20 strictly correlated electrons in a three-dimensional harmonic dot

In continuous three-dimensional space, 20 electrons have the angle-averaged density ρ of oscillator orbitals of unit length. By radial nodes and angular momentum, the occupations are 2 in (0, 0), 6 in (0, 1), 10 in (0, 2) and 2 in (1, 0). Pairs at distance d repel with w = 1/d. V is the least mean repulsion of any plan, a joint distribution of the 20 positions with density ρ.

Bounds on V and on integrals are rounded outwards (lower ones down, upper ones up), and percentages come from the printed numbers unless stated otherwise. The tangent's constant term is rounded down.

For a closed-form bound, project each position stereographically to a unit vector X in four dimensions, with r = 1.5 on the equator. Then 1/d = cc′/|X − X′| for c² = 3/(2.25 + r²). By its tangent in |X − X′|² near 1.45², 1/|X − X′| is at least 0.7064 + 0.328 X·X′. The pair sums are squares of Σc and ΣcX less self-terms, and a mean square is at least the squared mean. With ∫ρc ≥ 15.85, ∫ρc² ≤ 12.97 and |∫ρcX| ≥ 0.52, this gives V ≥ ½[0.7064(15.85² − 12.97) + 0.328(0.52² − 12.97)] ≥ 82.0.

Upper bounds. The mean number N(r) within r is 1, 2, … at r = 0.689, 0.891, 1.03, 1.15, 1.25, 1.33, 1.41, 1.49, 1.56, 1.64, 1.71, 1.78, 1.85, 1.93, 2.02, 2.11, 2.23, 2.37, 2.58. Cut ρ into 2000 thin shells of equal weight, deal them into 100 equally likely configurations, optimize each one's angles and rotate it at random. Placing electrons at N(r) = t, 1 + t, 2 + t, … for 0 < t < 1 gives V ≤ 90.161, the zigzag t, 2 − t, 2 + t, 4 − t, 4 + t, … gives 90.106, and annealing the deal gives 90.083 (12 s).

Lower bounds. Suppose w ≥ g = u(r) + u(r′) + Σ_{l≤L} K_l(r, r′) P_l(cos θ) at all radii and mutual angles θ, where each kernel K_l is positive semidefinite. Summed over all pairs and self-pairs, its term is a sum of squared multipole moments, which average at least those of ρ (zero for l > 0). So V ≥ 19∫ρu + ½∬ρρK₀ − ½Σ∫ρK_l(r, r). A semidefinite program finds g in 20 radial splines, and interval arithmetic checks it everywhere, lowering it slightly where needed. Gaps to the best plan are relative to its repulsion:
L | unknowns | V ≥ | gap | time | g at r = r′ = 1.6
0 | 210 | 61.991 | 31% | 5 s | 0.312
1 | 420 | 82.329 | 8.6% | 8 s | 0.441 + 0.203 cos θ
2 | 630 | 86.999 | 3.4% | 9 s | 0.483 + 0.265 cos θ + 0.095 P₂
3 | 840 | 89.249 | 0.93% | 10 s | 0.512 + 0.320 cos θ + 0.162 P₂ + 0.064 P₃
4 | 1050 | 89.842 | 0.27% | 13 s | 0.526 + 0.348 cos θ + 0.199 P₂ + 0.095 P₃ + 0.030 P₄
6 | 1470 | 89.996 | 0.097% | 20 s | 0.535 + 0.367 cos θ + 0.225 P₂ + 0.120 P₃ + 0.051 P₄ + 0.014 P₅
8 | 1890 | 89.997 | 0.095% | 22 s | 0.535 + 0.367 cos θ + 0.226 P₂ + 0.120 P₃ + 0.051 P₄ + 0.014 P₅
Terms of g under 0.0005 in size are left out.

So 89.997 ≤ V ≤ 90.083. What follows is uncertified. In the best plan, multipole fluctuations account for 2% of the unrounded gap (l = 1), 4% (l = 2), 5% (l = 3), 7% (l = 4) and 3% (l = 5). The rest is any other l, w − g on the plan's pairs, and discretization.

The bound's derivative approximates the Kantorovich potential v = δV/δρ; a trap −v would balance the repulsion. The last three columns are averages over the best plan, for an electron at r and for the count within r:
r | N(r) | ρ | v − v(3) | r² × outward force | distance to nearest neighbour | count's variance
0.39 | 0.21 | 0.79 | 6.47 | 0.18 | 1.2 | 0.2
0.57 | 0.59 | 0.70 | 6.22 | 0.53 | 1.2 | 0.2
0.99 | 2.67 | 0.60 | 5.34 | 2.52 | 1.2 | 0.5
1.2 | 4.51 | 0.57 | 4.76 | 4.20 | 1.3 | 0.3
1.4 | 6.81 | 0.52 | 4.16 | 6.01 | 1.3 | 0.8
1.6 | 9.50 | 0.43 | 3.54 | 8.00 | 1.3 | 0.8
1.7 | 10.90 | 0.38 | 3.23 | 8.94 | 1.4 | 0.4
1.9 | 13.58 | 0.28 | 2.62 | 10.71 | 1.4 | 0.6
2 | 14.78 | 0.23 | 2.33 | 11.51 | 1.4 | 0.9
2.3 | 17.56 | 0.11 | 1.52 | 13.48 | 1.5 | 0.9
2.7 | 19.36 | 0.027 | 0.586 | 15.29 | 1.7 | 0.4
3 | 19.82 | 0.0073 | 0 | 16.16 | 2.0 | 0.2

How closely the rounded series for g follow w at r = r′ = 1.6 (rounded and not yet lowered, they can slightly exceed it):
θ | w | L = 1 | L = 2 | L = 4 | L = 8
15° | 2.394 | 0.637 | 0.824 | 1.138 | 1.232
30° | 1.207 | 0.617 | 0.772 | 0.983 | 1.031
45° | 0.817 | 0.585 | 0.694 | 0.793 | 0.804
60° | 0.625 | 0.543 | 0.604 | 0.625 | 0.624
75° | 0.513 | 0.494 | 0.514 | 0.508 | 0.510
90° | 0.442 | 0.441 | 0.436 | 0.438 | 0.441
105° | 0.394 | 0.388 | 0.376 | 0.393 | 0.394
120° | 0.361 | 0.340 | 0.339 | 0.360 | 0.360
150° | 0.324 | 0.265 | 0.313 | 0.319 | 0.324
180° | 0.312 | 0.238 | 0.313 | 0.312 | 0.311

Each program's dual is a relaxed pair distribution. In any plan 20 + 2⟨Σ_{i<j} P_l(cos θ)⟩ is a mean square, but these distributions need to keep it nonnegative only for l ≤ L:
l | L = 1 | L = 2 | L = 4 | L = 8 | plan
1 | 0.3 | 0.03 | 0.1 | 0.1 | 0.1
2 | −166 | 1.5 | 0.2 | 0.2 | 0.3
3 | 48 | −166 | 4 | 3 | 4
4 | 154 | 151 | 3 | 5 | 3.0
5 | −14 | 13 | −59 | 1.8 | 1.2
6 | −84 | 123 | 124 | 14 | 19